The first gap of a non-separable three-dimensional optical lattice, without searching the zone

An atom in the infinite continuum has H = −(∂x² + ∂y² + 1.5∂z²) + V, of period 2π in each coordinate, with

V = −0.6 C₁ − 0.4 C₂ − 0.5 C₃ + 0.3 C₄ − 0.5 C₅ − 0.6 C₆
C₁ = cos x
C₂ = cos y
C₃ = cos z
C₄ = cos x cos z
C₅ = cos y cos 2z
C₆ = cos x cos 2y cos z

All quantities are dimensionless, and Eₙ(k) is the nth Bloch level. Bound Δ = min E₂(k) − max E₁(k).

Bounds are rounded outwards (lower ones down, upper ones up). Percentages and bounds on Δ come from the printed numbers.

First compare with separable potentials. For factors in [−1, 1], a product falls short of 1 by at most the sum of their shortfalls, and is at most the mean of their squares. Both bounds are exact at the origin:

−1 + cos x + cos z ≤ C₄ ≤ 1/2 + (1/4) cos 2x + (1/4) cos 2z
−1 + cos y + cos 2z ≤ C₅ ≤ 1/2 + (1/4) cos 2y + (1/4) cos 4z
−2 + cos x + cos 2y + cos z ≤ C₆ ≤ 1/2 + (1/6) cos 2x + (1/6) cos 4y + (1/6) cos 2z
V ≥ V₋ = −0.85 − 0.3 cos x − 0.1 cos 2x − 0.4 cos y − 0.125 cos 2y − 0.1 cos 4y − 0.2 cos z − 0.1 cos 2z − 0.125 cos 4z
V ≤ V₊ = 1.85 − 1.2 cos x + 0.075 cos 2x − 0.9 cos y − 0.6 cos 2y − 1.1 cos z − 0.425 cos 2z

Their bands are sums of one-dimensional bands, whose edges are periodic or antiperiodic levels. Leaving out the constants:

axis | V₋: band 1 starts above | V₋: band 2 starts above | V₊: band 1 ends below
x | −0.048 | 0.394 | −0.467
y | −0.085 | 0.438 | −0.437
z | −0.016 | 0.473 | −0.342

So E₁ ≤ 1.85 − 0.467 − 0.437 − 0.342 = 0.604 and, exciting along x, E₂ ≥ −0.85 + 0.394 − 0.085 − 0.016 = −0.557. These bounds overlap, so they don't decide whether there is a gap.

Next put walls at x, y, z = ±π. Every Bloch state is allowed by free (Neumann) walls, and every state within hard (Dirichlet) walls obeys any Bloch condition. So at all k, E₂ is at least the second free level N₂, and E₁ at most the first hard level D₁. The box's states separate by parity. Term by term V ≥ −(0.6×1 + 0.4×1 + 0.5×1 + 0.3×1 + 0.5×1 + 0.6×1) = −2.9, and subdividing the cell proves V ≥ v = −2.31.

The factor cosⁿ(x/2) vanishes on the walls, and has ⟨−∂x²⟩ = n²/(8n − 4) and ⟨cos hx⟩ = n!²/[(n − h)!(n + h)!]. The product with n = 1, 2 and 1 has kinetic energy 1/4 + 1/3 + 3/8, and ⟨C₁⟩ = 1/2, ⟨C₂⟩ = 2/3, ⟨C₃⟩ = 1/2, ⟨C₄⟩ = 1/4, ⟨C₅⟩ = 0 and ⟨C₆⟩ = 1/24. So D₁ ≤ 0.192.

N₂ is the least of the second all-even free level and the other parities' lowest ones.

In large bases of sines and cosines, Ritz's method and a Schur complement, with V ≥ −2.31 on the omitted functions, give:

walls | first function | its energy | lowest level | second level
free | 1 | 0 | [−0.308, −0.307] | [0.802, 0.803]
free | sin(z/2) | 0.625 | [0.303, 0.304] | –
free | sin(y/2) | 0.45 | [0.21385, 0.21386] | –
free | sin(x/2) | 0.55 | [0.287, 0.288] | –
free | sin(y/2) sin(z/2) | 1.075 | [0.760, 0.761] | –
free | sin(x/2) sin(z/2) | 1.25 | [1.055, 1.056] | –
free | sin(x/2) sin(y/2) | 1 | [0.793, 0.794] | –
free | sin(x/2) sin(y/2) sin(z/2) | 1.7 | [1.533, 1.534] | –
hard | cos(x/2) cos(y/2) cos(z/2) | 0.2 | [0.08605, 0.08606] | –

So N₂ ≥ 0.21385, from the sin(y/2) level, D₁ ≤ 0.08606, and Δ ≥ 0.12779. Conversely, E₂ ≤ 0.21386 at k = (0, 1/2, 0) and E₁ ≥ 0.08605 at (1/2, 1/2, 1/2), so Δ ≤ 0.12781. Reflected in the walls, a box's states are Bloch states, and here the walls lose nothing within the precision. Smaller bases, with at least one function for each level, fall short of that upper bound on Δ as follows.

kinetic energy up to | free functions | N₂ ≥ | D₁ ≤ | Δ ≥ | relative shortfall | time
1 | 10 | −1.20 | 0.21 | −1.41 | 1203% | 34 ms
2.5 | 28 | 0.08 | 0.21 | −0.13 | 202% | 0.1 s
5 | 65 | 0.209 | 0.109 | 0.100 | 22% | 43 ms
10 | 158 | 0.2137 | 0.0888 | 0.1249 | 2.3% | 44 ms
20 | 400 | 0.21385 | 0.08608 | 0.12777 | 0.031% | 73 ms
40 | 1050 | 0.21385 | 0.08606 | 0.12779 | 0.016% | 0.2 s

Moving one pair of walls to 0 and 2π gives N₂ ≥ −0.227 and D₁ ≤ 0.544 for x; N₂ ≥ −0.208 and D₁ ≤ 0.561 for y; N₂ ≥ −0.099 and D₁ ≤ 0.479 for z. Each of these fails to separate the bands.